From D towards DQG, one inequality at a time: the H₆⁻ prism at 2.5 Å, (7e, 6o)

The 6 protons form a triangular prism, whose edges all have the length 2.5 Å. H is the Coulomb Hamiltonian of 7 electrons in all 6 orbitals of STO-6G, taken as natural orbitals of the lowest ²B₁. This finite model is defined by its integrals in double precision, and its lower bounds say nothing about the continuum.

Orbitals (C2v labels; main atomic weights):
1 (a₁): σ; H1/H2/H4/H5 1s 65%, H3/H6 1s 35%
2 (b₂): σ; H1/H2/H4/H5 1s 75%, H3/H6 1s 25%
3 (a₁): mixed; H3/H6 1s 65%, H1/H2/H4/H5 1s 35%
4 (b₁): mixed; H1/H2/H4/H5 1s 100%
5 (b₂): σ*; H3/H6 1s 75%, H1/H2/H4/H5 1s 24%
6 (a₂): σ*

The determinant Φ with occupations |222100⟩ and unpaired spins up lies at −2.1446 hartree. E is H's lowest doublet eigenvalue, in millihartree (mEh) from there, and −E will be called the correlation energy. Starting from the D lower bound, how much does each short violated inequality of type Q or G buy?

Energy bounds are rounded outwards (lower ones down, upper ones up). The gaps and percentages that follow come from the printed numbers.

⟨H⟩ is linear in the one- and two-electron density matrices (the moments), so its minimum under conditions that every state obeys is a lower bound, here certified in interval arithmetic. The minimizing moments are called the optimum. With annihilators a, occupations n = a†a and their total N, ⟨B†B⟩ ≥ 0 for any linear combination B of monomials aa (D), a†a† (Q) or a†a (G). With S_z = S = 1/2, the sum rules are ⟨X(N↑ − 4)⟩ = ⟨X(N↓ − 3)⟩ = ⟨XS₊⟩ = 0 for X = 1 or a†a.

Full CI (51 ²B₁ functions) gives a state Ψ with the leading weights |222100⟩ 0.295, |220120⟩ 0.105, |112201⟩ 0.072, |211201⟩ 0.059, |202102⟩ 0.057, |121120⟩ 0.048 and occupations 1.670, 1.475, 1.295, 1.128, 0.728, 0.704. With such a weight, Φ may lie well above the Hartree–Fock determinant, which would make relative gaps look smaller. Another doublet has practically the same energy, so an optimum may resemble a mixture of states more than Ψ. Ψ proves E ≤ −445.9 and is numerically exact, so a lower bound's gap to that is its own slack. D gives E ≥ −1911.3, a gap of 329% of the correlation energy, and DQG gives E ≥ −495.7 (11%, in 0.2 s). Each step below finds a few monomials that expose a violation in the last optimum, imposes the condition on all their combinations (a small block of its matrix), and minimizes again. Progress is given as a share of the way from D to DQG. Moments are uncertified, and those of the D optimum include the occupations 2.782, 2.760, 0.359, 0.358, 0.381, 0.358.

Step 1. The optimum violates G on orbitals 1, 2 [σ]. For B = a†₁↑a₂↑, B†B = (1−n₁↑)n₂↑ = n₂↑ − n₁↑n₂↑ has the mean 0.174 in Ψ, but −3.153 in that optimum. Then E ≥ −1865.2, up by 46.1, and 3.3% of the way.

Step 2. The optimum violates G on orbitals 1, 2 [σ]. Take B₁ = a†₂↑a₁↓ and B₂ = a†₁↑a₂↓.
rounded mean of | Ψ | after step 1
B₁†B₁ = n₁↓(1−n₂↑) = n₁↓ − n₁↓n₂↑ | 0.205 | 0.353
B₂†B₂ = (1−n₁↑)n₂↓ = n₂↓ − n₁↑n₂↓ | 0.104 | 0.025
B₁†B₂ = a†₁↓a₂↑a†₁↑a₂↓ = −a†₁↑a†₁↓a₂↓a₂↑ | −0.049 | 2.211
In the last column the cross term's size exceeds the Cauchy–Schwarz limit √(0.353×0.025) = 0.094. For B = B₁ − B₂, ⟨B†B⟩ = 0.353 + 0.025 − 2×2.211 = −4.044, against 0.407 in Ψ. Then E ≥ −1831.5, up by 33.7, and 5.6% of the way.

Step 3. The optimum violates G on orbitals 1 [σ] and 4 [mixed]. For B = a†₁↑a₄↑, B†B = (1−n₁↑)n₄↑ = n₄↑ − n₁↑n₄↑ has the mean 0.162 in Ψ, but −0.842 in that optimum. Then E ≥ −1830.9, up by 0.6, and 5.7% of the way.

Step 4. The optimum violates G on orbitals 1 [σ] and 3 [mixed]. For B = a†₁↑a₃↑, B†B = (1−n₁↑)n₃↑ = n₃↑ − n₁↑n₃↑ has the mean 0.138 in Ψ, but −1.604 in that optimum. Then E ≥ −1816.2, up by 14.7, and 6.7% of the way.

Step 5. The optimum violates G on orbitals 1, 2 [σ], 3 [mixed] and 5 [σ*]. Take B₁ = a†₁↓a₃↑ and B₂ = a†₂↓a₅↑.
rounded mean of | Ψ | after step 4
B₁†B₁ = (1−n₁↓)n₃↑ = n₃↑ − n₁↓n₃↑ | 0.081 | −0.208
B₂†B₂ = (1−n₂↓)n₅↑ = n₅↑ − n₂↓n₅↑ | 0.119 | −0.209
B₁†B₂ = a†₃↑a₁↓a†₂↓a₅↑ = −a†₂↓a†₃↑a₅↑a₁↓ | −0.012 | 1.561
The last column's −0.209 for B₂ is already impossible, and the cross term makes it worse. For B = B₁ − B₂, ⟨B†B⟩ = −0.208 − 0.209 − 2×1.561 = −3.539, against 0.224 in Ψ. Then E ≥ −1807.4, up by 8.8, and 7.3% of the way.

Step 6. The optimum violates G on orbitals 1, 2 [σ], 4 [mixed] and 6 [σ*]. Take B₁ = a†₂↓a₆↑ and B₂ = a†₁↓a₄↑.
rounded mean of | Ψ | after step 5
B₁†B₁ = (1−n₂↓)n₆↑ = n₆↑ − n₂↓n₆↑ | 0.213 | −0.200
B₂†B₂ = (1−n₁↓)n₄↑ = n₄↑ − n₁↓n₄↑ | 0.126 | −0.261
B₁†B₂ = a†₆↑a₂↓a†₁↓a₄↑ = −a†₁↓a†₆↑a₄↑a₂↓ | 0.005 | −1.529
The last column's −0.261 for B₂ is already impossible, and the cross term makes it worse. For B = B₁ + B₂, ⟨B†B⟩ = −0.200 − 0.261 − 2×1.529 = −3.519, against 0.349 in Ψ. Then E ≥ −1744.4, up by 63.0, and 12% of the way.

Step 7. The optimum violates G on orbitals 3, 4 [mixed] and 5, 6 [σ*]. Take B₁ = a†₄↓a₆↓ and B₂ = a†₅↑a₃↑.
rounded mean of | Ψ | after step 6
B₁†B₁ = (1−n₄↓)n₆↓ = n₆↓ − n₄↓n₆↓ | 0.209 | 0.474
B₂†B₂ = n₃↑(1−n₅↑) = n₃↑ − n₃↑n₅↑ | 0.557 | −0.235
B₁†B₂ = a†₆↓a₄↓a†₅↑a₃↑ = a†₅↑a†₆↓a₄↓a₃↑ | 0.046 | 1.352
The last column's −0.235 for B₂ is already impossible, and the cross term makes it worse. For B = B₁ − B₂, ⟨B†B⟩ = 0.474 − 0.235 − 2×1.352 = −2.465, against 0.674 in Ψ. Then E ≥ −1743.2, up by 1.2, and 12% of the way.

Step 8. The optimum violates G on orbitals 1 [σ], 3 [mixed] and 6 [σ*]. Take B₁ = a†₃↑a₆↓ and B₂ = a†₁↑a₆↓.
rounded mean of | Ψ | after step 7
B₁†B₁ = (1−n₃↑)n₆↓ = n₆↓ − n₃↑n₆↓ | 0.085 | −0.244
B₂†B₂ = (1−n₁↑)n₆↓ = n₆↓ − n₁↑n₆↓ | 0.062 | −0.260
B₁†B₂ = −n₆↓a†₁↑a₃↑ | −0.018 | −0.640
The last column's −0.260 for B₂ is already impossible, and the cross term makes it worse. For B = B₁ + B₂, ⟨B†B⟩ = −0.244 − 0.260 − 2×0.640 = −1.784, against 0.111 in Ψ. Then E ≥ −1741.4, up by 1.8, and 12% of the way.

Step 9. The optimum violates G on orbitals 1 [σ] and 3 [mixed]. Take B₁ = a†₃↑a₃↓ and B₂ = a†₁↑a₃↓.
rounded mean of | Ψ | after step 8
B₁†B₁ = (1−n₃↑)n₃↓ = n₃↓ − n₃↑n₃↓ | 0.063 | −0.074
B₂†B₂ = (1−n₁↑)n₃↓ = n₃↓ − n₁↑n₃↓ | 0.071 | −0.164
B₁†B₂ = −n₃↓a†₁↑a₃↑ | −0.029 | 0.662
The last column's −0.164 for B₂ is already impossible, and the cross term makes it worse. For B = B₁ − B₂, ⟨B†B⟩ = −0.074 − 0.164 − 2×0.662 = −1.562, against 0.192 in Ψ. Then E ≥ −1740.8, up by 0.6, and 12% of the way.

Step 10. The optimum violates G on orbitals 1, 2 [σ], 4 [mixed] and 6 [σ*]. Take B₁ = a†₂↑a₄↓ and B₂ = a†₁↑a₆↓.
rounded mean of | Ψ | after step 9
B₁†B₁ = (1−n₂↑)n₄↓ = n₄↓ − n₂↑n₄↓ | 0.124 | 0.122
B₂†B₂ = (1−n₁↑)n₆↓ = n₆↓ − n₁↑n₆↓ | 0.062 | 0.109
B₁†B₂ = a†₄↓a₂↑a†₁↑a₆↓ = −a†₁↑a†₄↓a₆↓a₂↑ | −0.070 | −0.746
In the last column the cross term's size exceeds the Cauchy–Schwarz limit √(0.122×0.109) = 0.115. For B = B₁ + B₂, ⟨B†B⟩ = 0.122 + 0.109 − 2×0.746 = −1.261, against 0.046 in Ψ. Then E ≥ −1739.7, up by 1.1, and 12% of the way.

Some later steps, taken in the same way:
step | type | the block's lowest eigenvalue | E ≥ | of the way | gap over −E
15 | G | −0.76 | −1715.7 | 14% | 285%
20 | G | −0.55 | −1703.0 | 15% | 282%
30 | Q | −0.36 | −1637.8 | 19% | 267%
40 | G | −0.35 | −1585.7 | 23% | 256%

At step 10, withdrawing the block of step 1, 2, 3, 4, 5, 6, 7, 8, 9 or 10 would cost 19.0, 70.7, 15.2, 21.2, 67.7, 45.1, 4.0, 1.5, 1.2 or 1.1 mEh. After step 40, the whole matrices still have an eigenvalue of −0.38 in Q and −2.4 in G.